Stability against breakup of charges (+2, +2, −1, −1, −2) of masses (∞, 10, 2, 1, 1)

Five point charges move in continuous three-dimensional space, with H = Σ pᵢ²/2mᵢ + Σᵢ<ⱼ qᵢqⱼ/rᵢⱼ and ħ = 1. Particles 1 to 5 have charges +2, +2, −1, −1, −2 and masses ∞, 10, 2, 1, 1. E is the bottom of the spectrum. Labels such as 13 name groups of particles. Is there a bound state, and by how much?

All bounds are rounded outwards (lower ones down, upper ones up), with T rounded up. Percentages come from the printed numbers and, except the first trial function's, are rounded down.

By the HVZ theorem the continuum starts at the lowest breakup into two fragments. A trial energy proves binding only against lower bounds on those. A fragment with no attraction counts as 0, and a pair with attraction −g/r and ν = 1/mᵢ + 1/mⱼ has −g²/(2ν). Triples are bounded below by a verified local energy (Barta) or by their pairs, and quadruples by a splitting into triples. Upper bounds come from Gaussians or from their own breakups. Rounded outwards:
13: g = 2, ν = 0.5, energy −4
14: g = 2, ν = 1, energy −2
15: g = 4, ν = 1, energy −8
23: g = 2, ν = 0.6, energy [−3.3334, −3.3333]
24: g = 2, ν = 1.1, energy [−1.8182, −1.8181]
25: g = 4, ν = 1.1, energy [−7.2728, −7.2727]
123: [−4.0064, −4.0000], not shown to be below its pair 13
124: [−2.0035, −2.0000], not shown to be below its pair 14
125: [−8.6627, −8.6413], at least 8.0% below its pair 15
134: [−4.6432, −4.6307], at least 15% below its pair 13
135: [−8.0660, −8.0397], at least 0.49% below its pair 15
145: [−8.0123, −8.0000], not shown to be below its pair 15
234: [−3.9275, −3.9181], at least 17% below its pair 23
235: [−7.2869, −7.2727], not shown to be below its pair 25
245: [−7.2840, −7.2727], not shown to be below its pair 25
1234: [−5.9695, −5.8181]
1235: [−14.3473, −12.3105]
1245: [−12.0188, −10.5957]
1345: [−8.1188, −8.0397]
2345: [−7.3039, −7.2727]

The breakups are:
fragments | their charges | energy
1235 + 4 | +1, −1 | [−14.3473, −12.3105]
234 + 15 | 0, 0 | [−11.9275, −11.9181]
134 + 25 | 0, 0 | [−11.9160, −11.9034]
145 + 23 | −1, +1 | [−11.3457, −11.3333]
245 + 13 | −1, +1 | [−11.2840, −11.2727]
1245 + 3 | +1, −1 | [−12.0188, −10.5957]
135 + 24 | −1, +1 | [−9.8842, −9.8578]
235 + 14 | −1, +1 | [−9.2869, −9.2727]
125 + 34 | +2, −2 | [−8.6627, −8.6413]
1345 + 2 | −2, +2 | [−8.1188, −8.0397]
2345 + 1 | −2, +2 | [−7.3039, −7.2727]
1234 + 5 | +2, −2 | [−5.9695, −5.8181]
123 + 45 | +3, −3 | [−4.0064, −4.0000]
124 + 35 | +3, −3 | [−2.0035, −2.0000]
345 + 12 | −4, +4 | 0
The lowest is 1235 + 4. If the lowest breakup has oppositely charged fragments, their 1/r tail binds them. So it's enough to get below the breakups whose fragments aren't oppositely charged, which lie at or above −11.9275 (234 + 15). The fragments 1235 + 4 already do, so the system is bound whatever a trial function gives.

A first trial function is exp(−Σ aᵢⱼrᵢⱼ²), with a₁₃ = 0.031, a₁₄ = 0.0096, a₁₅ = 4.5, a₂₃ = 3.0, a₂₄ = 0.29, a₂₅ = 0.025 and the rest zero. Its kinetic energy is (3/2)Σaν ≈ (3/2)(0.031 × 0.5 + 0.0096 × 1 + 4.5 × 1 + 3.0 × 0.6 + 0.29 × 1.1 + 0.025 × 1.1) ≈ 10.01. Each ⟨1/r⟩ is √(8/(πΩ)), where Ω is the pair's resistance in a network of conductances aᵢⱼ: Ω₁₂ = 15.42, Ω₁₃ = 15.44, Ω₁₄ = 17.79, Ω₁₅ = 0.2215, Ω₂₃ = 0.3315, Ω₂₄ = 3.354, Ω₂₅ = 15.47, Ω₃₄ = 3.675, Ω₃₅ = 15.49, Ω₄₅ = 17.84. The potential energy is 4 × 0.4064 − 2 × 0.4061 − 2 × 0.3783 − 4 × 3.391 − 2 × 2.772 − 2 × 0.8713 − 4 × 0.4057 + 0.8324 + 2 × 0.4055 + 2 × 0.3778 ≈ −20.02. The total, about −10.01, is 30% short of −14.3473.

Sums of such Gaussians, with every aᵢⱼ locally optimized as a random search adds terms, under a growing cap on their widths, give in ball arithmetic the upper bounds U. Margins are relative, and rounded down.
Gaussians | U | margin below −14.3473 | below −12.3105 (no proof) | seconds
1 | −10.03 | −30.1% | −18.6% | 0.07
4 | −11.56 | −19.5% | −6.10% | 0.3
12 | −11.85 | −17.5% | −3.75% | 0.9
35 | −11.9114 | −17.0% | −3.25% | 2.0
100 | −13.0077 | −9.34% | 5.66% | 5.7
300 | −13.0425 | −9.10% | 5.94% | 23

The system is bound, as argued above. But U doesn't get below −14.3473, so no least binding energy is proved. A separate splitting of H into triples gives E ≥ −17.506, so the binding energy is at most 5.20.

In the last trial state (⟨1/r⟩ is rounded so as to raise the energy, and ⟨r⟩ is uncertified):
pairs | qᵢqⱼ | ⟨1/r⟩ | ⟨r⟩ | ⟨r⟩ of the pair alone
12 | +4 | 1.9624 | 0.568 | –
13 | −2 | 3.0289 | 0.500 | 0.375
14 | −2 | 1.3455 | 1.12 | 0.750
15 | −4 | 3.2254 | 0.468 | 0.375
23 | −2 | 2.5359 | 0.573 | 0.450
24 | −2 | 1.3206 | 1.14 | 0.825
25 | −4 | 2.9656 | 0.498 | 0.413
34 | +1 | 1.1376 | 1.23 | –
35 | +2 | 1.9295 | 0.676 | –
45 | +2 | 1.1477 | 1.21 | –
Its potential energy is thus V ≤ −26.084, and its kinetic energy is found to be T ≤ 9.2057/m₂ + 6.1494/m₃ + 1.0711/m₄ + 7.9769/m₅. For other masses the same state, best dilated, gives E ≤ −V²/(4T). That proves binding if it's below each breakup whose fragments don't have opposite charges, since a 1/r tail binds any that do. For a fragment of three or more, lighter particles keep the lower bound, and ones f times as heavy at worst multiply it by f. For example:
change | T | E ≤ | those breakups ≥ | verdict
m₂ × 0.8 | 13.274 | −12.814 | −11.928 (15 + 234) | bound
m₂ × 1.25 | 12.860 | −13.226 | −12.910 (15 + 234) | bound
m₃ × 0.8 | 13.812 | −12.314 | −11.928 (15 + 234) | bound
m₃ × 1.25 | 12.429 | −13.685 | −13.077 (134 + 25) | bound
m₄ × 0.8 | 13.312 | −12.777 | −11.928 (15 + 234) | bound
m₄ × 1.25 | 12.830 | −13.257 | −13.077 (134 + 25) | bound
m₅ × 0.8 | 15.038 | −11.310 | −10.570 (134 + 25) | bound
m₅ × 1.25 | 11.448 | −14.857 | −13.928 (15 + 234) | bound